Exactly solvable pieces for the spin-1/2 Heisenberg model on the honeycomb lattice with centred hexagons, J = (1, 1/4)

Spins 1/2 sit on the infinite honeycomb lattice with centred hexagons. Its 2D cell has three sites (A1, A2, B), and A2(0,1) is A2 shifted by (0,1) cells. Each cell's nine bonds form two symmetry classes:
class 1, J₁ = 1: A1–A2, A1–A2(0,1), A1–A2(−1,1) (making a connected net)
class 2, J₂ = 1/4: A1–B, A1–B(−1,0), A1–B(−1,1), A2–B, A2–B(−1,0), A2–B(0,−1) (spokes, making a connected net)
H = Σ J Sᵢ·Sⱼ counts each bond once, with ħ = 1. Bound the ground-state energy per site, e.

Decimal bounds are rounded outwards (lower ones down, upper ones up). Gaps and percentages come from the printed numbers.

Let cₖ be the mean of ⟨S·S⟩ over class k. The classes have 1 and 2 bonds per site, so e = c₁ + (1/2)c₂. An operator inequality on a small piece, averaged over its symmetry copies, constrains c₁ and c₂ in any state. Minimizing e under such constraints gives a lower bound. A piece's sites are numbered as listed, and a sum of spins shares its letter with its quantum number.

Single bonds allow −3/4 ≤ c₁, c₂ ≤ 1/4, so e ≥ −9/8, with the optimum c = (−3/4, −3/4).

Stars.
(a) On the four-arm star {A1, A2, B, A2(0,1), A2(−1,1)}, K = S₂+S₃+S₄+S₅ and T = S₁+K give S₁·K = (1/2)T(T+1) − (1/2)K(K+1) − 3/8, with minimum −3/2 at (K, T) = (2, 3/2) (next −1 at (1, 1/2), then 0 at (0, 1/2)). Its bonds 1–2, 1–4, 1–5 (class 1) and 1–3 (class 2) give 3c₁ + c₂ ≥ −3/2, which the last optimum's −3 violates.
(b) On the six-arm star {A1, A2, B, A2(0,1), B(−1,0), A2(−1,1), B(−1,1)}, K = S₂+…+S₇ and T = S₁+K give S₁·K = (1/2)T(T+1) − (1/2)K(K+1) − 3/8, with minimum −2 at (K, T) = (3, 5/2) (next −3/2 at (2, 3/2), then −1 at (1, 1/2)). Its bonds 1–2, 1–4, 1–6 (class 1) and 1–3, 1–5, 1–7 (class 2) give 3c₁ + 3c₂ ≥ −2, which the last optimum's −9/2 violates.
By (a) and (b), e = (1/4)(3c₁ + c₂) + (1/12)(3c₁ + 3c₂) ≥ −3/8 − 1/6 = −13/24, now at c = (−5/12, −1/4).

Simplices.
(c) On the triangle {A1, A2, B}, T = S₁+S₂+S₃ gives S₁·S₂ + S₁·S₃ + S₂·S₃ = (1/2)T(T+1) − 9/8, with minimum −3/4 at T = 1/2 (next 3/4 at 3/2). Its bonds 1–2 (class 1) and 1–3, 2–3 (class 2) give c₁ + 2c₂ ≥ −3/4, which the last optimum's −11/12 violates.
The new optimum also rests on a piece of an earlier kind.
(d) On the three-arm star {A1, A2, A2(0,1), A2(−1,1)}, K = S₂+S₃+S₄ and T = S₁+K give S₁·K = (1/2)T(T+1) − (1/2)K(K+1) − 3/8, with minimum −5/4 at (K, T) = (3/2, 1) (next −3/4 at (1/2, 0), then 1/4 at (1/2, 1)). Its three bonds of class 1 give 3c₁ ≥ −5/4, which the last optimum's −5/4 just meets.
By (d) and (c), e = (1/4)(3c₁) + (1/4)(c₁ + 2c₂) ≥ −5/16 − 3/16 = −1/2, now at c = (−5/12, −1/6).

Complete multipartite pieces gain nothing, as c = (−5/12, −1/6) still satisfies both inequalities kept for these pieces: 4c₂ ≥ −2, from equal weights on the square {A1, A2, B, B(−1,0)} (opposite corners first); and 2c₁ + 2c₂ ≥ −2, from equal weights on the square {A1, B, A2, A2(0,1)} (opposite corners first).

Pieces with weighted inner bonds.
(e) On the 5-site piece {A1, A2(−1,1), B, A2, A2(0,1)}, K = S₄+S₅, L = S₃+K, M = S₂+L and T = S₁+M give 3S₁·M + S₃·K = (3/2)T(T+1) − (3/2)M(M+1) + (1/2)L(L+1) − (1/2)K(K+1) − 3/2, with minimum −4 at (K, L, M, T) = (1, 1/2, 1, 1/2) and (1, 3/2, 2, 3/2) (next −3 at (0, 1/2, 1, 1/2)). Its bonds 1–2, 1–4, 1–5 (class 1) and 1–3, 3–4, 3–5 (class 2), counted with their weights, give 9c₁ + 5c₂ ≥ −4, which the last optimum's −55/12 violates.
By (d) and (e), e = (1/30)(3c₁) + (1/10)(9c₁ + 5c₂) ≥ −1/24 − 2/5 = −53/120, now at c = (−5/12, −1/20).

Trial states give upper bounds.
Point the spins in a plane, with A1 at 0°, A2 at 165°, B at 270° in every cell. Then c₁ = (1/4)cos 165° and c₂ = (1/8)cos 90° + (1/8)cos 105°, so e ≤ −0.2576.
Put A2 down and A1 and B up in every cell. Then 3 of 3 and 3 of 6 bonds are antiparallel, so c = (−1/4, 0) and e ≤ −1/4 = −0.25.
On each antiparallel bond of class 1, with i up and j down, now apply exp(−2iθ SˣᵢSʸⱼ), and write s = sin θ, u = cos θ. These gates commute, and a partner of spin S shortens a site's mean spin by u^(2S). Summing 2S over a site's partners gives m = 3 (A1, A2) and 0 (B). With g = uᵐ⁻¹, a gated bond's ⟨S·S⟩ is multiplied by gᵢgⱼ + s(gᵢ + gⱼ), and any other's by u^(2S) for each partner that its ends don't share:
  c₁ = −(1/4)u⁴ − (1/2)su²
  c₂ = 0
At s = 0.36, c ≈ (−0.34607, 0) and e ≤ −0.3460.
Or isolate the bond {A1, A2}, repeated in every cell, and leave the other spin unpolarized. Rotation-averaged ground states make all other bonds vanish. So e ≤ (−3/4)/3 = −1/4 = −0.25.

Each row keeps the pieces above it, except in the last column. Gaps run from the exact fractions above to the −0.3460 of the gated state, relative to its magnitude.
pieces added | inequalities kept for these pieces (the strongest for each left side) | e ≥ | gap | e ≥ from these and single bonds
single bonds | 4 | −1.1250 | 225% | −1.1250
stars | 7 | −0.5417 | 57% | −0.5417
simplices | 1 | −0.5000 | 45% | −0.7500
complete multipartite pieces | 2 | −0.5000 | 45% | −0.8750
pieces with weighted inner bonds | 24 | −0.4417 | 28% | −0.4482
The last column also rests on:
  c₁ − 4c₂ ≥ −3/4, from weights 1 (2–3) and −2 (1–2, 1–3) on the triangle {B, A1, A2}
  for simplices, e = (3/4)c₁ + (1/4)(c₁ + 2c₂) ≥ −9/16 − 3/16 = −3/4
  for complete multipartite pieces, e = (1/2)c₁ + (1/4)(2c₁ + 2c₂) ≥ −3/8 − 1/2 = −7/8
  for pieces with weighted inner bonds, e = (1/82)(c₁ − 4c₂) + (9/82)(9c₁ + 5c₂) ≥ −3/328 − 18/41 = −147/328
Of the inequalities kept in all rows together, 26 aren't printed above, as no bound in the table needs them.

So −0.4417 ≤ e ≤ −0.3460. The gated state leaves slack 0.2118 in (d) and 0.8854 in (e). Multiplied by 1/30 and 1/10, that is 7% and 93% of the gap of 0.0957. With e ≤ −0.3460, single bonds and the lettered inequalities force −0.417 ≤ c₁ ≤ −0.211; −0.270 ≤ c₂ ≤ 0.142.